Two equal rooms joined by one door

The hard box 0 < x < 10, 0 < y < 10 has a thin hard wall at x = 5, open for 0 < y < 4. Bound the lowest levels of the continuum −∇².

Bounds, including those on the lowest level's shift, are rounded outwards (lower ones down, upper ones up). Gaps and the shift come from the printed numbers.

Without the wall, the first levels are π²/50 = 0.1974 and π²/20 = 0.4934802. With the door shut, the first is π²/20 = 0.4934802. At energy E, the mode sin qy with q = mπ/10 has κ = √(q² − E), and with unit value at the wall and zero at both ends, its slope drops there by D = 2κ coth 5κ.

Weinstein's method lowers the levels by relaxing ψ = 0 on the wall to the single condition ∫gψ dy = 0. Take g = 12 on (4, 4.25) and 1 on (4.25, 10), so that G = ∫g sin qy dy = [12 cos(4q) − 11 cos(17q/4) − cos(10q)]/q. At E = 0.377:

m | κ | D | G | G²/D ≤
1 | 0.52755i | −1.914 | 6.813 | −24.25
2 | 0.1334 | 0.4576 | −1.444 | 4.56
3 | 0.7150 | 1.432 | −1.660 | 1.93
4 | 1.0964 | 2.193 | −2.990 | 4.08
5 | 1.446 | 2.892 | 1.806 | 1.13
6 | 1.782 | 3.564 | 2.350 | 1.55
7 | 2.1117 | 4.223 | 1.027 | 0.25
8 | 2.437 | 4.874 | −2.908 | 1.74
9 | 2.760 | 5.520 | −1.652 | 0.50
10 | 3.081 | 6.162 | 1.026 | 0.18

The later terms add at most 8.06, for a total of at most −0.27. A negative total means that the constraint removes the one level below E, so λ₁ ≥ 0.377. From above, let ψ solve −∇²ψ = Eψ in each room. Across the door it is piecewise linear, with 0 at the ends and 6 at 2 and 5 at 3.5. Its transform is F = [11/3 sin(2q) + 28/3 sin(7q/2) − 10 sin(4q)]/q². At E = 0.408:

m | κ | D | F | F²D ≤
1 | 0.556151i | −2.9476 | 9.7340 | −279.2
2 | 0.1150i | 0.3549 | 13.071 | 60.7
3 | 0.6930 | 1.389 | 8.899 | 110.0
4 | 1.082 | 2.164 | 1.766 | 6.8
5 | 1.435 | 2.870 | −2.675 | 20.6
6 | 1.7734 | 3.547 | −2.472 | 21.7
7 | 2.1043 | 4.209 | −0.030 | 0.1
8 | 2.431 | 4.862 | 1.247 | 7.6
9 | 2.7543 | 5.509 | 0.390 | 0.9
10 | 3.076 | 6.152 | −0.946 | 5.6

The later terms add at most 43.9, for a total of at most −1.3. This has the sign of ∫|∇ψ|² − Eψ², so λ₁ ≤ 0.408. With several functions of each kind the sums become matrices, whose negative eigenvalues count the levels. The first row below starts afresh, with a constant g on each piece of wall and a single hat function in each door, and later rows subdivide these, most finely near the wall's tips. Levels that the first row already fixes to within 0.05% are left out.

functions g, ψ | λ₁ | λ₃ | λ₅ | λ₁'s gap/shift | time
1, 1 | 0.335 to 0.428 | 0.628 to 0.682 | 0.98 to 1.14 | 102% | 0.1 s
4, 3 | 0.3979 to 0.4058 | 0.661 to 0.676 | 1.114 to 1.132 | 8.6% | 90 ms
8, 7 | 0.4010 to 0.4026 | 0.6713 to 0.6730 | 1.120 to 1.124 | 1.7% | 0.1 s
16, 14 | 0.40170 to 0.40189 | 0.6722 to 0.6725 | 1.122 to 1.123 | 0.21% | 0.2 s

The shift of λ₁ from the shut room is 0.09159 to 0.09179, and the table divides by the first. This shift is also the splitting from the lowest odd state, since that ignores the door.